N-representability conditions beyond T1 and T2: two C–N π bonds and two lone pairs of Sc(CN)₄⁻ with its Sc–C8 bond stretched to 4.65 Å

Sc(CN)₄⁻, tetrahedral at the metal, with its Sc–C8 bond stretched from 2.10 to 4.65 Å. Bond lengths in Å: C8–N9 1.17. We keep 8 electrons in 6 atom-centred combinations of RHF/6-31G orbitals, and freeze the other 66. They are 1 = sp(N9), 2 = sp(C8), 3 = px(C8), 4 = px(N9), 5 = pz(C8), 6 = pz(N9).

H = Σ h_pq E_pq + ½ Σ (pq|rs)(E_pq E_rs − δ_qr E_ps), where E_pq = a_p†a_q + b_p†b_q, and a and b annihilate up and down electrons. Our bounds are for this finite model, defined by these rounded integrals, with h_pq = h_qp, (pq|rs) = (qp|rs) = (rs|pq) and all others zero. All energies are in millihartree.
h11 = −3489, h22 = −2802, h33 = −2878, h44 = −3412, h55 = −2878, h66 = −3412, h12 = 66, h34 = −107, h56 = −107
(11|11) = 750, (11|22) = 253, (11|33) = 311, (11|44) = 649, (11|55) = 311, (11|66) = 649, (22|22) = 589, (22|33) = 530, (22|44) = 290, (22|55) = 530, (22|66) = 290, (33|33) = 617, (33|44) = 365, (33|55) = 553, (33|66) = 356, (44|44) = 731, (44|55) = 356, (44|66) = 656, (55|55) = 617, (55|66) = 365, (66|66) = 731
(12|12) = 1, (13|13) = 3, (14|14) = 92, (15|15) = 3, (16|16) = 92, (23|23) = 83, (24|24) = 2, (25|25) = 83, (26|26) = 2, (34|34) = 6, (35|35) = 32, (36|36) = 1, (45|45) = 1, (46|46) = 38, (56|56) = 6
(11|12) = −4, (11|34) = −22, (11|56) = −22, (22|12) = −2, (22|34) = −17, (22|56) = −17, (33|12) = −8, (33|34) = −11, (33|56) = −11, (44|12) = −8, (44|34) = −18, (44|56) = −16, (55|12) = −8, (55|34) = −11, (55|56) = −11, (66|12) = −8, (66|34) = −16, (66|56) = −18
(13|14) = −9, (13|23) = −9, (13|24) = 1, (14|23) = 10, (14|24) = −7, (15|16) = −9, (15|25) = −9, (15|26) = 1, (16|25) = 10, (16|26) = −7, (23|24) = −8, (25|26) = −8, (34|56) = 4, (35|46) = 5, (36|45) = 1, (36|46) = −1, (45|46) = −1

We want a narrow window on the energy E of the lowest singlet. What should we reach for if even the three-index conditions T1 and T2 aren't enough? The variational 2-RDM (two-electron reduced density matrix) lower bound, or bootstrap, is a semidefinite program. Its unknowns are the one- and two-body moments (expectation values), and it minimizes ⟨H⟩ under conditions that the true state meets. The moments that it finds, the minimizer, need not be those of any state. They can be taken real, and averaged over spin rotations and the changes of orbitals' signs that leave H unchanged. We start with the sum rules ⟨N⟩ = 8, ⟨E_pq N⟩ = 8⟨E_pq⟩ and ⟨S²⟩ = 0, and with ⟨O†O⟩ ≥ 0 for every O that removes two electrons (the P condition), adds two (Q) or moves one (G). Once we have added the three-index conditions, we set a target for the gap. At each step we try several further conditions, and keep the cheapest that meets the target, or else the cheapest that gains at least three quarters as much as the best.

For orbital 1, say, n1 = E11, m1 = 2 − n1, q1 = n1 − 1, S1 is its spin, and s1 projects on single occupation. A configuration lists the number of electrons in each orbital. The upper bound comes from a trial state, here the lowest singlet eigenvector, at −14064.254. Its main configurations, with their weights rounded down, are 221111 37.1%, 220211 17.4%, 221102 17.4%, 220220 6.1%, 222002 6.1%, 221120 5.4%. Numbers are computed in floating point unless they are called proved. Proved bounds are rounded outwards. Unproved energies and gains can be off by 1 in their last digit, as we round them so that they add up. Working uses the printed numbers, an expectation value given without working uses the unrounded moments, and a 0 may be a small number rounded.

P, Q and G give −14068.353, which leaves a gap of 4.099. We show a few of the moments, rounded, in units of 10⁻⁴. We mostly pick ones that differ a lot from the trial state's.
moment | meaning | trial state | minimizer
s4 | px(N9) singly occupied | 6023 | 6119
S3·S5 | spin correlation of px(C8) and pz(C8) | 238 | 363
S3·S6 | spin correlation of px(C8) and pz(N9) | −261 | −397
S4·S5 | spin correlation of px(N9) and pz(C8) | −261 | −397
S4·S6 | spin correlation of px(N9) and pz(N9) | 238 | 360
E32² | a pair from sp(C8) to px(C8) | −495 | −579
E52² | a pair from sp(C8) to pz(C8) | −495 | −579
Against the trial state, the minimizer changes the terms of H that move no electrons by −8.23. Among the others, it saves most on moving a pair from sp(C8) to px(C8) (−0.69), then a pair from sp(C8) to pz(C8) (−0.69), then a pair from sp(N9) to px(N9) (−0.41).

Erdahl's T1 condition is ⟨O†O + OO†⟩ ≥ 0 for any sum O of products of three annihilators. The three-body terms cancel. T2 is like T1, but for products of a creator followed by two annihilators. The negative eigenvalues of the whole T1 matrix, over spin orbitals, add up to −367 in those units, with most weight on products of the orbitals 344 (10%), 566 (10%), 334 (9%) and 556 (9%). Those of T2 add up to −4518, led by 3†45 (3%), 5†36 (3%), 4†36 (3%) and 6†45 (3%).

T2′ extends T2 by letting each of its two squares add its own single annihilators, on any of the same orbitals, to O.
Adding all of T1, which costs 2695, leaves 3.009. Adding all of T2′ as well, which costs 30201, leaves 0.825.

Step 1. Together they give −14065.079, which leaves a gap of 0.825. We set a target of 0.1.
moment | meaning | trial state | minimizer
q3q6 | excess electrons in px(C8) times excess electrons in pz(N9) | 835 | 869
q4q5 | excess electrons in px(N9) times excess electrons in pz(C8) | 835 | 869
q4q6 | excess electrons in px(N9) times excess electrons in pz(N9) | −837 | −869
E32² | a pair from sp(C8) to px(C8) | −495 | −501
E52² | a pair from sp(C8) to pz(C8) | −495 | −501
Against the trial state, the minimizer changes the terms of H that move no electrons by −2.39. Among the others, it saves most on moving a pair from sp(C8) to px(C8) (−0.05), then a pair from sp(C8) to pz(C8) (−0.05), then two electrons from px(C8) and pz(C8) to px(N9) and pz(N9) (−0.04).

We can ask that a few orbitals have a positive reduced density matrix, with only the electron numbers and spins that the other orbitals can complete. Its higher moments are new unknowns, shared with any other condition on those orbitals.
A condition's cost is its number of Lagrange multipliers: one for an equation or inequality, and r(r + 1)/2 for each spin block with r rows, which makes 2034 for P, Q and G. Its least eigenvalue is that of its matrix at the current minimizer, in the moments' units, with a row for each distinct product of operators. Its gain is the rise in the bound when we add it and solve again. A density matrix has a row for each allowed state. Higher moments are chosen to make the least eigenvalue as large as possible, even where kept conditions share them.
To search for good orbitals for a type and size of condition, we find its least eigenvalue on up to 20 sets, and try those where it is lowest.
condition | cost | least eigenvalue | gain
density matrix of {3,4,6} | 91 | −0.50 | 0.153
density matrix of {2,3,4,5} | 507 | −0.39 | 0.379
density matrix of {2,3,5,6} | 507 | −0.39 | 0.379
density matrix of {3,4,5,6} | 507 | −0.74 | 0.388
density matrices of all triples | 1820 | −0.58 | 0.396
We keep the density matrix of {3,4,5,6}, and the gap falls to 0.437.

Step 2.
moment | meaning | trial state | minimizer
m1 | holes in sp(N9) | 47 | 52
q3q6 | excess electrons in px(C8) times excess electrons in pz(N9) | 835 | 856
q4q5 | excess electrons in px(N9) times excess electrons in pz(C8) | 835 | 856
E41² | a pair from sp(N9) to px(N9) | −217 | −228
E61² | a pair from sp(N9) to pz(N9) | −217 | −228

The Brillouin conditions are ⟨[H, E_pq]⟩ = 0, which holds in any eigenstate.
condition | cost | least eigenvalue | gain
Brillouin conditions | 15 | – | 0.000
density matrix of {1,2,6} | 91 | 0 | 0.000
density matrix of {1,4,5,6} | 507 | −0.13 | 0.207
density matrix of {2,3,4,5} | 507 | −0.14 | 0.257
density matrix of {2,3,5,6} | 507 | −0.14 | 0.257
density matrices of all triples | 1820 | −0.05 | 0.083
We keep the density matrix of {2,3,4,5}, and the gap falls to 0.180.

Step 3. The unit is now 10⁻⁵.
moment | meaning | trial state | minimizer
m1 | holes in sp(N9) | 472 | 490
m1q3 | holes in sp(N9) times excess electrons in px(C8) | 129 | 89
m1q4 | holes in sp(N9) times excess electrons in px(N9) | 346 | 398
E32² | a pair from sp(C8) to px(C8) | −4953 | −4982
E41² | a pair from sp(N9) to px(N9) | −2173 | −2208

condition | cost | least eigenvalue | gain
density matrix of {2,5,6} | 91 | 0.01 | 0.041
density matrix of {1,2,3,4} | 507 | −0.26 | 0.034
density matrix of {1,4,5,6} | 507 | −0.61 | 0.084
density matrix of {2,3,5,6} | 507 | −0.72 | 0.105
We keep the density matrix of {2,3,5,6}, and the gap falls to 0.075.

These three additions cost 1521, and meet the target. Leaving out each addition in turn would lose 0.042, 0.105 and 0.105. With our additions but without T2′, the gap would be 0.330.

For the conditions that we kept, the Lagrange multipliers write H as a constant plus terms with nonnegative expectation values (a sum-of-squares certificate, too long to print). Rounding them and the trial state, checking in exact arithmetic and rounding the result outwards proves −14064.329 ≤ E ≤ −14064.253.
Evaluating the certificate in the trial state shows where the remaining gap is, rounded so as to add up: 0.005 in Q, 0.061 in all of T2′, 0.001 in the density matrix of {3,4,5,6}, 0.004 in the density matrix of {2,3,4,5} and 0.004 in the density matrix of {2,3,5,6}. The other conditions have under 0.001 each.